Exactly solvable pieces for the spin-2 Heisenberg model on the J₁–J₂ honeycomb lattice, J = (1, 1)

Spins 2 sit on the infinite J₁–J₂ honeycomb lattice. Its 2D cell has two sites (A1, A2), and A2(−1,0) is A2 shifted by (−1,0) cells. Each cell's nine bonds form two symmetry classes:
class 1, J₁ = 1: A1–A2, A1–A2(−1,0), A1–A2(0,−1) (first neighbours, making a connected net)
class 2, J₂ = 1: A1–A1(1,0), A1–A1(0,1), A1–A1(1,−1), A2–A2(1,0), A2–A2(0,1), A2–A2(1,−1) (second neighbours, making separate nets)
H = Σ J Sᵢ·Sⱼ counts each bond once, with ħ = 1. Bound the ground-state energy per site, e.

Decimal bounds are rounded outwards (lower ones down, upper ones up). Gaps and percentages come from the printed numbers.

Let cₖ be the mean of ⟨S·S⟩ over class k. The classes have 3/2 and 3 bonds per site, so e = (3/2)c₁ + 3c₂. An operator inequality on a small piece, averaged over its symmetry copies, constrains c₁ and c₂ in any state. Minimizing e under such constraints gives a lower bound. A piece's sites are numbered as listed, and a sum of spins shares its letter with its quantum number.

Single bonds allow −6 ≤ c₁, c₂ ≤ 4, so e ≥ −27, with the optimum c = (−6, −6).

Stars.
(a) On the nine-arm star {A1, A2, A1(1,0), A1(−1,0), A1(0,1), A1(0,−1), A2(−1,0), A2(0,−1), A1(1,−1), A1(−1,1)}, K = S₂+…+S₁₀ and T = S₁+K give S₁·K = (1/2)T(T+1) − (1/2)K(K+1) − 3, with minimum −38 at (K, T) = (18, 16) (next −36 at (17, 15), then −34 at (16, 14)). Its bonds 1–2, 1–7, 1–8 (class 1) and 1–3, 1–4, 1–5, 1–6, 1–9, 1–10 (class 2) give 3c₁ + 6c₂ ≥ −38, which the last optimum's −54 violates.
By (a), e = (1/2)(3c₁ + 6c₂) ≥ −19, now at c = (−4, −13/3).

Simplices.
(b) On the triangle {A1, A1(1,0), A1(1,−1)}, T = S₁+S₂+S₃ gives S₁·S₂ + S₁·S₃ + S₂·S₃ = (1/2)T(T+1) − 9, with minimum −9 at T = 0 (next −8 at 1, then −6 at 2). Its three bonds of class 2 give 3c₂ ≥ −9, which the last optimum's −13 violates.
(c) On the tetrahedron {A1, A2, A1(1,0), A1(0,1)}, T = S₁+S₂+S₃+S₄ gives S₁·S₂ + S₁·S₃ + S₁·S₄ + S₂·S₃ + S₂·S₄ + S₃·S₄ = (1/2)T(T+1) − 12, with minimum −12 at T = 0 (next −11 at 1, then −9 at 2). Its bonds 1–2, 2–3, 2–4 (class 1) and 1–3, 1–4, 3–4 (class 2) give 3c₁ + 3c₂ ≥ −12, which the last optimum's −25 violates.
By (b) and (c), e = (1/2)(3c₂) + (1/2)(3c₁ + 3c₂) ≥ −9/2 − 6 = −21/2, now at c = (−1, −3).

Complete multipartite pieces gain nothing, as c = (−1, −3) still satisfies all 3 inequalities kept for these pieces, which aren't listed here.

Pieces with weighted inner bonds.
(d) On the 6-site piece {A1, A2, A1(1,0), A1(0,1), A2(−1,0), A2(0,−1)}, K = S₁+S₂, L = S₃+S₄, M = S₅+S₆, N = L+M and T = K+N give 5K·N + 5S₅·S₆ + 5S₃·S₄ + 8S₁·S₂ = (5/2)T(T+1) − (5/2)N(N+1) + (5/2)M(M+1) + (5/2)L(L+1) + (3/2)K(K+1) − 108, with minimum −108 at (K, L, M, N, T) = (0, 0, 0, 0, 0), (4, 3, 3, 6, 2), (4, 3, 4, 7, 3) and (4, 4, 4, 8, 4) (next −105), up to swapping like groups of sites. Its five class-1 and six class-2 bonds, counted with their weights, give 28c₁ + 30c₂ ≥ −108, which the last optimum's −118 violates.
(e) On the three-triangle windmill {A1, A1(1,0), A1(0,1), A1(−1,0), A1(−1,1), A1(0,−1), A1(1,−1)}, K = S₂+S₃, L = S₄+S₅, M = S₆+S₇, N = K+L+M and T = S₁+N give 3S₁·N + 2S₆·S₇ + 2S₄·S₅ + 2S₂·S₃ = (3/2)T(T+1) − (3/2)N(N+1) + M(M+1) + L(L+1) + K(K+1) − 45, with minimum −60 at (K, L, M, N, T) = (2, 2, 2, 6, 4), (2, 2, 3, 7, 5), (2, 3, 3, 8, 6) and (3, 3, 3, 9, 7) (next −58), up to swapping like groups of sites. Its nine bonds of class 2, counted with their weights, give 24c₂ ≥ −60, which the last optimum's −72 violates.
By (d) and (e), e = (3/56)(28c₁ + 30c₂) + (13/224)(24c₂) ≥ −81/14 − 195/56 = −519/56, now at c = (−33/28, −5/2).

Trial states give upper bounds.
Point the spins in a plane, with A1 at 0°, A2 at 45°, and turn them by 150° and 240° per cell along the two axes. Then c₁ = (4/3)cos 45° + (4/3)cos 105° + (4/3)cos 165° and c₂ = (4/3)cos 90° + (4/3)cos 120° + (4/3)cos 150°, so e ≤ −6.4993.
Put A2 down and A1 up, reversing with each step along the second axis. Then 2 of 3 and 4 of 6 bonds are antiparallel, so c = (−4/3, −4/3) and e ≤ −6.
On each antiparallel bond, with i up and j down, now apply exp(−2iθ SˣᵢSʸⱼ), and write s = sin θ, u = cos θ. These gates commute, and a partner of spin S shortens a site's mean spin by u^(2S). Summing 2S over a site's partners gives m = 24. With g = uᵐ⁻¹, a gated bond's ⟨S·S⟩ is multiplied by gᵢgⱼ + s(gᵢ + gⱼ), and any other's by u^(2S) for each partner that its ends don't share:
  c₁ = (4/3)u¹⁶ − (8/3)u⁴⁶ − (16/3)su²³
  c₂ = (4/3)u²⁴ − (8/3)u⁴⁶ − (16/3)su²³
At s = 0.05, c ≈ (−1.4697, −1.4827) and e ≤ −6.6526.
Or isolate the octahedron {A1, A2(1,−1), A2, A1(1,−1), A1(1,0), A2(0,−1)}, repeated by (1,1) and (1,−2). Rotation-averaged ground states make all other bonds vanish. On {A1, A2(1,−1), A2, A1(1,−1), A1(1,0), A2(0,−1)}, K = S₁+S₂, L = S₃+S₄, M = S₅+S₆ and T = K+L+M give K·L + K·M + L·M = (1/2)T(T+1) − (1/2)M(M+1) − (1/2)L(L+1) − (1/2)K(K+1), with minimum −30 at (K, L, M, T) = (4, 4, 4, 0). So e ≤ (−30)/6 = −5.

Each row keeps the pieces above it, except in the last column. Gaps run from the exact fractions above to the −6.6526 of the gated state, relative to its magnitude.
pieces added | inequalities kept for these pieces (the strongest for each left side) | e ≥ | gap | e ≥ from these and single bonds
single bonds | 4 | −27.0000 | 306% | −27.0000
stars | 7 | −19.0000 | 186% | −19.0000
simplices | 3 | −10.5000 | 58% | −10.5000
complete multipartite pieces | 3 | −10.5000 | 58% | −21.0000
pieces with weighted inner bonds | 206 | −9.2679 | 39% | −9.2679
The last column also rests on:
  2c₁ + 4c₂ ≥ −28, from equal weights on the complete bipartite graph of 2 + 3 sites {A1, A1(1,0), A2, A1(0,1), A1(1,−1)}
  for complete multipartite pieces, e = (3/4)(2c₁ + 4c₂) ≥ −21
Of the inequalities kept in all rows together, 213 aren't printed above, as no bound in the table needs them.

So −9.2679 ≤ e ≤ −6.6526. The gated state leaves slack 22.3674 in (d) and 24.4152 in (e). Multiplied by 3/56 and 13/224, that is 46% and 54% of the gap of 2.6153. With e ≤ −6.6526, single bonds and the lettered inequalities force −3.191 ≤ c₁ ≤ 0.565; −2.500 ≤ c₂ ≤ −0.622.

Varying J₂ alone also uses:
  6c₁ + 3c₂ ≥ −19, from weights 2 (1–2, 1–3, 1–4) and 1 (2–3, 2–4, 3–4) on the tetrahedron {A1, A2, A2(−1,0), A2(0,−1)}
  9c₁ + 3c₂ ≥ −30, from weights 3 (1–2, 1–3, 1–4) and 1 (2–3, 2–4, 3–4) on the tetrahedron {A1, A2, A2(−1,0), A2(0,−1)}
  9c₁ + 6c₂ ≥ −30, from weights 3 (1–2, 1–3, 1–4) and 2 (2–3, 2–4, 3–4) on the tetrahedron {A1, A2, A2(−1,0), A2(0,−1)}
  15c₁ + 6c₂ ≥ −48, from weights 5 (1–2, 1–3, 1–4) and 2 (2–3, 2–4, 3–4) on the tetrahedron {A1, A2, A2(−1,0), A2(0,−1)}
The bound is then a broken line:
J₂ | optimal c | e ≥
0 to 1/6 | (−14/3, 4) | −7 + 12J₂
1/6 to 1/5 | (−4, 2) | −6 + 6J₂
1/5 to 1/4 | (−10/3, 1/3) | −5 + J₂
1/4 to 1/3 | (−8/3, −1) | −4 − 3J₂
1/3 to 15/28 | (−42/17, −22/17) | −63/17 − (66/17)J₂
15/28 to 2 | (−33/28, −5/2) | −99/56 − (15/2)J₂